Handy–Bessis bounds for the potential 3/r⁶ − 1/r (two dimensions, ℓ = 1)

A particle in two dimensions has H = ½p² + V(r), with V = 3/r⁶ − 1/r and ħ = m = 1. Its angular momentum is ℓ = 1. The continuous spectrum starts at 0. Bound the lowest level of this sector, E₀.

Bounds, including derived ones, are rounded outwards (lower ones down, upper ones up). Widths and widening factors come from the printed numbers.

The reduced radial function u obeys −0.5u″ + Uu = Eu, with U = 3r⁻⁶ + 0.375r⁻² − r⁻¹, and vanishes at the origin faster than any power. The lowest state has no node, so μₜ = ∫rᵗu dr are the moments of a positive measure. For a test function h, (H − E)h = R with
  R = −0.5h″ + (−r⁻¹ + 0.375r⁻² + 3r⁻⁶ − E)h.
At E = E₀, ∫Ru dr = 0. Taking h = rᵗ for any integer t gives
  −Eμₜ − μₜ₋₁ − 0.125(2t + 1)(2t − 3)μₜ₋₂ + 3μₜ₋₆ = 0
With μ₀ = 1, in terms of E, μ₁, μ₋₁, μ₋₂, μ₋₃ and μ₋₄,
  μ₋₆ = (8E + 8μ₋₁ − 3μ₋₂)/24
  μ₋₇ = (8Eμ₋₁ + 8μ₋₂ + 5μ₋₃)/24
  μ₋₅ = (8 + 8Eμ₁ − 3μ₋₁)/24
  μ₋₈ = (8Eμ₋₂ + 8μ₋₃ + 21μ₋₄)/24

Their Hankel matrix must be positive, also when weighted by r. Where that fails, some h has R > 0, which the integral above forbids at E₀. At E = −0.17,
  h = r⁵ − 50r⁴ + 1000r³ − 9400r² + 39000r − 41000 + 14000r⁻¹
  h″ = 20r³ − 600r² + 6000r − 18800 + 28000r⁻³
  R = 0.17r⁵ − 9.5r⁴ + 210.375r³ − 2316.75r² + 13405r − 40095 + 58008r⁻¹ − 29525r⁻² − 5750r⁻³ − 28200r⁻⁴ + 117000r⁻⁵ − 123000r⁻⁶ + 42000r⁻⁷
R is positive for r > 0, with minimum 13 at r ≈ 8.33. As h > 0 too, the local energy E + R/h exceeds E, and E₀ > −0.17 (Barta).
At E = −0.145,
  h = r⁶ − 80r⁵ + 2570r⁴ − 41800r³ + 359000r² − 1470000r + 1950000 − 1086000r⁻¹ + 230000r⁻²
  h″ = 30r⁴ − 1600r³ + 30840r² − 250800r + 718000 − 2172000r⁻³ + 1380000r⁻⁴
  R = 0.145r⁶ − 12.6r⁵ + 438.025r⁴ − 7861r³ + 79398.75r² − 462425r + 1528378 − 2658960r⁻¹ + 1858310r⁻² + 323350r⁻³ + 473250r⁻⁴ − 4410000r⁻⁵ + 5850000r⁻⁶ − 3258000r⁻⁷ + 690000r⁻⁸
R is positive for r > 0, with minimum 51 at r ≈ 5.11. Here h changes sign at r ≈ 0.708 and 11.0. Kept only where h < 0, so that hR < 0, the test function is a trial state of energy below E, so E₀ < −0.145.
The table has the best bounds found as more moments are used, each with an exactly checked h. Diagonalization guides the search for E. The interval's width is relative to the first excitation energy in this sector, E₁ − E₀ ≈ 0.0887.

moments | matrix size | E₀ | width | seconds
r⁻⁴ to r² | 4 | ≥ −0.693 | — | 0.03
r⁻⁵ to r³ | 5 | ≥ −0.247 | — | 0.03
r⁻⁶ to r⁴ | 6 | ≥ −0.247 | — | 0.03
r⁻⁷ to r⁵ | 7 | [−0.164, −0.049] | 1.3 | 0.08
r⁻⁸ to r⁶ | 8 | [−0.164, −0.1470] | 0.19 | 0.07
r⁻⁹ to r⁷ | 9 | [−0.1524, −0.1470] | 0.061 | 0.09
r⁻¹¹ to r⁹ | 11 | [−0.1516, −0.1500] | 0.018 | 0.1
r⁻¹³ to r¹¹ | 13 | [−0.15112, −0.15077] | 0.0039 | 0.2
r⁻¹⁵ to r¹³ | 15 | [−0.151015, −0.150959] | 6.3×10⁻⁴ | 0.3
r⁻¹⁷ to r¹⁵ | 17 | [−0.150994, −0.1509829] | 1.3×10⁻⁴ | 0.4
r⁻²¹ to r¹⁹ | 21 | [−0.15098796, −0.15098766] | 3.4×10⁻⁶ | 0.7

With moments from r⁻⁹ to r⁷: leaving out the matrix weighted by r widens the interval to [−0.186, −0.1470], by a factor of 7.2.

E₀ is concave in the coefficient of r⁻¹ in V, with slope ⟨r⁻¹⟩. The same method gives E₀ ≥ −0.15351072 at −1.01 and E₀ ≥ −0.14847943 at −0.99. The chords to E₀ ≤ −0.15098766 at −1 put ⟨r⁻¹⟩ in [0.2508, 0.2524], and diagonalization gives 0.2516.

Let E* be the lowest level for ℓ = 2. With test functions h,
  R = −0.5h″ + (−r⁻¹ + 1.875r⁻² + 3r⁻⁶ − E)h
  −Eμₜ − μₜ₋₁ − 0.125(2t + 3)(2t − 5)μₜ₋₂ + 3μₜ₋₆ = 0
  μ₋₆ = (8E + 8μ₋₁ − 15μ₋₂)/24
  μ₋₇ = (8Eμ₋₁ + 8μ₋₂ − 7μ₋₃)/24
  μ₋₅ = (8 + 8Eμ₁ − 15μ₋₁)/24
At E = −0.09,
  h = r⁵ − 100r⁴ + 4000r³ − 70000r² + 500000r − 660000 + 300000r⁻¹
  h″ = 20r³ − 1200r² + 24000r − 140000 + 600000r⁻³
  R = 0.09r⁵ − 10r⁴ + 451.875r³ − 9887.5r² + 110500r − 620650 + 1624503r⁻¹ − 1537800r⁻² + 274500r⁻³ − 210000r⁻⁴ + 1500000r⁻⁵ − 1980000r⁻⁶ + 900000r⁻⁷
R is positive for r > 0, with minimum 640 at r ≈ 5.34. Also h > 0, so E* > −0.09.
At E = −0.02,
  h = r⁵ − 200r⁴ + 13000r³ − 240000r² − 2000000r + 5000000 + 1000000r⁻¹
  h″ = 20r³ − 2400r² + 78000r − 480000 + 2000000r⁻³
  R = 0.02r⁵ − 5r⁴ + 451.875r³ − 16975r² + 185375r + 1890000 − 8729997r⁻¹ + 8374400r⁻² + 914000r⁻³ − 720000r⁻⁴ − 6000000r⁻⁵ + 15000000r⁻⁶ + 3000000r⁻⁷
R is positive for r > 0, with minimum 26000 at r ≈ 47.2. Here h changes sign at r ≈ 2.21 and 52.9, so E* < −0.02.
Moments from r⁻²¹ to r¹⁹ put E* in [−0.07825213, −0.07825184], and E* − E₀ in [0.07273553, 0.07273612].